Choosing moments to bound the energy of a C₁₁H₁₁ cation with one hexagon in the Pariser–Parr–Pople model

The neutral parent is C₁₁H₁₁, with the SMILES [CH2]C(=C)C=C1C=CC(=C)C=C1. Its 11 carbons, numbered in that order, have one π orbital each, and the 11 bonds are 1–2–3, 4–5–6–7–8–9, 10–11, 2–4, 5–11 and 8–10. The Hamiltonian is H = −t Σ hᵢⱼ + U Σ nᵢ↑nᵢ↓ + Σ Vᵢⱼ(nᵢ − 1)(nⱼ − 1), where hᵢⱼ = Σσ (c†ᵢσ cⱼσ + h.c.) hops along a bond. Here t = 2.4 eV and U = 8 eV. The geometry is idealized as flat, with bonds of 1.4 Å, regular rings, radial bonds from the rings and 120° angles in the chains; 1–2–4–5 and 2–4–5–11 are trans. The last sum has each pair of atoms once. At r Å apart, Vᵢⱼ is the screened form U/(2√(1 + 0.6117r²)) rounded to 0.01 eV, which at the shortest distances gives 2.70 eV at 1.40 Å, 1.87 eV at 2.42 Å and 1.66 eV at 2.80 Å.

E₀ is the lowest energy of this finite lattice model with 10 π electrons. Which of 10 families of constraints raise a lower bound on it most?

Bounds are rounded outwards (lower ones down, upper ones up), and in the table of candidates, shares between 1.5% and 2% are rounded down. Unless stated otherwise, gaps and percentages come from the printed numbers.

The Hückel levels are ±5.328, ±4.345, ±3.150, ±2.400, ±0.643 and 0 eV, so 10 free electrons close a shell below a gap of 0.643 eV, at a total of −31.73 eV. With the interaction, the best determinant found, with Sᶻ = 1, gives E₀ ≤ −20.466 eV, and a Lanczos vector of spin 1 over 213,444 determinants gives E₀ ≤ −22.115 eV. Their difference, 1.649 eV, serves as the correlation energy.

A ground state makes the matrix ⟨A†B⟩ positive semidefinite for A, B in any list of operators, and has ⟨A†(Σnᵢ − 10)⟩ = 0, so the least ⟨H⟩ under these conditions is a lower bound. The first list has 1, cᵢσ, nᵢ, nᵢ↑nᵢ↓, cᵢ↑cᵢ↓, the spins Sᵢ and their adjoints. Averaging over spin rotations leaves 407 unknown moments, and the bound is −31.899 eV. No state has the optimal moments found. They make atom 2 empty, single and double with probabilities p₀ = 0.034, p₁ = 0.966 and p₂ = 0.000, for which Cauchy–Schwarz limits √(⟨h₁₂⟩² + ⟨h₂₃⟩² + ⟨h₂₄⟩²) to √(8p₁)(√p₀ + √p₂) = 0.51, yet they have √(1.245² + 1.245² + 0.911²) = 1.98.

At atom 2 the equations of motion are
  [c₂↑, H] = −2.4c₁↑ − 2.4c₃↑ − 2.4c₄↑ + 8n₂↓c₂↑ + φc₂↑,
  [n₂↓c₂↑, H] = 8n₂↓c₂↑ + φn₂↓c₂↑ − 2.4(n₂↓c₁↑ − S⁻₂c₁↓ + c†₁↓c₂↑c₂↓) − 2.4(n₂↓c₃↑ − S⁻₂c₃↓ + c†₃↓c₂↑c₂↓) − 2.4(n₂↓c₄↑ − S⁻₂c₄↓ + c†₄↓c₂↑c₂↓),
where φ = 2.7(n₁ − 1) + 2.7(n₃ − 1) + 2.7(n₄ − 1) + 1.87(n₅ − 1) + … is the potential of the other atoms.
They suggest some of these 10 candidates, each taken together with adjoints, spin-rotated images and i ↔ j:
- Hubbard operators: nᵢ↓cᵢ↑ on the 11 atoms
- bond hops: c†ᵢσ cⱼσ′ on the 11 bonds
- spin-dressed electrons: Sᶻᵢcⱼ↑ + S⁻ᵢcⱼ↓ on the 11 bonds
- charge-dressed electrons: nᵢcⱼ↑ on the 11 bonds
- exchange operators: Sᵢ·Sⱼ on the 11 bonds
- spin-dressed Hubbard operators: Sᶻᵢ(nⱼ↓ − ½)cⱼ↑ + S⁻ᵢ(nⱼ↑ − ½)cⱼ↓ on the 11 bonds
- distant spin dressings: Sᶻᵢcₖ↑ + S⁻ᵢcₖ↓ on the 14 pairs i, k two bonds apart
- distant pairs: cᵢσ cₖσ′ on the 14 pairs i, k two bonds apart
- two-site density matrices: ρ ⪰ 0 on the 11 bonds
- three-site density matrices: ρ ⪰ 0 on the 14 connected triples

Each round tries every candidate left. The table gives the share of the remaining gap that it closes, and the best is kept. A row ends when its family is kept, and too large means over 3500 moments. Nothing tried in round 6 reaches 2%, so we stop there. Figures for sets whose bounds aren't printed use unrounded values.

candidate | round 1 | round 2 | round 3 | round 4 | round 5 | round 6
Hubbard operators | 69% | 28% | 36% | 22%
bond hops | 70%
spin-dressed electrons | 0% | 30%
charge-dressed electrons | 37% | 6% | 9% | 7% | 14%
exchange operators | 0% | 0.3% | 3% | 1.7% | 1% | 1%
spin-dressed Hubbard operators | 0% | 0% | 4% | 11% | 14% | too large
distant spin dressings | 0% | 3% | 3% | 9% | too large | too large
distant pairs | <0.1% | <0.1% | 1% | 0% | 0% | 0%
two-site density matrices | 30% | 3% | 12% | 0% | 0% | 0%
three-site density matrices | 59% | 21% | 43%

round | added | moments | largest block | seconds for the kept set | E₀ ≥ | gap/correlation energy
1 | bond hops | 932 | 44 | 1.1 | −25.045 | 178%
2 | spin-dressed electrons | 1305 | 44 | 1.8 | −24.179 | 125%
3 | three-site density matrices | 2117 | 44 | 5.7 | −23.301 | 72%
4 | Hubbard operators | 2349 | 44 | 7.0 | −23.041 | 56%
5 | charge-dressed electrons | 3125 | 66 | 18 | −22.908 | 48%

The spin-dressed electrons work together with the bond hops: they raise the bound by under 0.001 eV in round 1, but by 0.866 eV in round 2. Once the bond hops are in, the gain from Hubbard operators falls from 6.711 eV to 0.816 eV. Leaving one family out of the final set multiplies its gap by 1.34 (bond hops), 1.60 (spin-dressed electrons), 1.39 (three-site density matrices), 1.39 (Hubbard operators) and 1.17 (charge-dressed electrons).

Here are some uncertified moments of the optima found, beside the trial state's. Some spin correlations are left out.

moment | round 1 | round 2 | round 5 | trial state
⟨n₁⟩ | 0.854 | 0.852 | 0.876 | 0.931
⟨n₂⟩ | 0.944 | 0.923 | 0.938 | 0.964
⟨n₃⟩ | 0.869 | 0.867 | 0.891 | 0.943
⟨n₄⟩ | 0.889 | 0.881 | 0.859 | 0.813
⟨n₅⟩ | 0.952 | 0.946 | 0.922 | 0.912
⟨n₁↑n₁↓⟩ | 0.044 | 0.036 | 0.052 | 0.063
⟨n₂↑n₂↓⟩ | 0.133 | 0.128 | 0.161 | 0.171
⟨n₃↑n₃↓⟩ | 0.048 | 0.040 | 0.057 | 0.068
⟨n₄↑n₄↓⟩ | 0.080 | 0.073 | 0.092 | 0.092
⟨n₅↑n₅↓⟩ | 0.130 | 0.131 | 0.149 | 0.158
⟨h₁₂⟩ | 1.208 | 1.149 | 1.107 | 1.092
⟨h₂₃⟩ | 1.202 | 1.138 | 1.100 | 1.089
⟨h₂₄⟩ | 0.982 | 0.944 | 0.975 | 0.960
⟨h₄₅⟩ | 1.158 | 1.110 | 1.122 | 1.110
⟨h₅₆⟩ | 1.060 | 1.010 | 0.971 | 0.966
⟨S₁·S₂⟩ | – | −0.234 | −0.211 | −0.228
⟨S₂·S₃⟩ | – | −0.232 | −0.211 | −0.227
⟨S₂·S₄⟩ | – | −0.154 | −0.143 | −0.141
⟨S₄·S₅⟩ | – | −0.215 | −0.197 | −0.173

The mean occupations per one-electron orbital, each rounded on its own, are:

level | round 1 | round 2 | round 5 | trial state
−5.328 | 1.993 | 1.958 | 1.957 | 1.952
−4.345 | 1.997 | 1.952 | 1.927 | 1.927
−3.150 | 1.986 | 1.940 | 1.877 | 1.881
−2.400 | 1.956 | 1.928 | 1.890 | 1.908
−0.643 | 1.180 | 1.157 | 1.132 | 0.984
0.000 | 0.674 | 0.682 | 0.828 | 1.000
0.643 | 0.076 | 0.136 | 0.177 | 0.122
2.400 | 0.00006 | 0.070 | 0.086 | 0.079
3.150 | 0.055 | 0.069 | 0.054 | 0.057
4.345 | 0.015 | 0.055 | 0.037 | 0.052
5.328 | 0.068 | 0.052 | 0.035 | 0.038

With the multipliers checked in interval arithmetic, the families kept give −22.908 ≤ E₀ ≤ −22.115 eV. For the plain Hubbard model on the same graph, in units of t, here is the bracket with the first list and Hubbard operators, and the share of it that one more family closes.

model | Hubbard, U = 1t | Hubbard, U = 2t | Hubbard, U = 4t
E₀ ≤ | −11.080 | −9.487 | −7.291
E₀ ≥ | −11.410 | −10.196 | −8.582
bond hops | 7% | 6% | 5%
spin-dressed electrons | 52% | 53% | 50%
charge-dressed electrons | 14% | 13% | 13%
exchange operators | 0% | 0% | 0%
spin-dressed Hubbard operators | 7% | 8% | 9%
distant spin dressings | 49% | 42% | 34%
distant pairs | 0% | 0% | 0%
two-site density matrices | 5% | 2% | 6%
three-site density matrices | 29% | 33% | 41%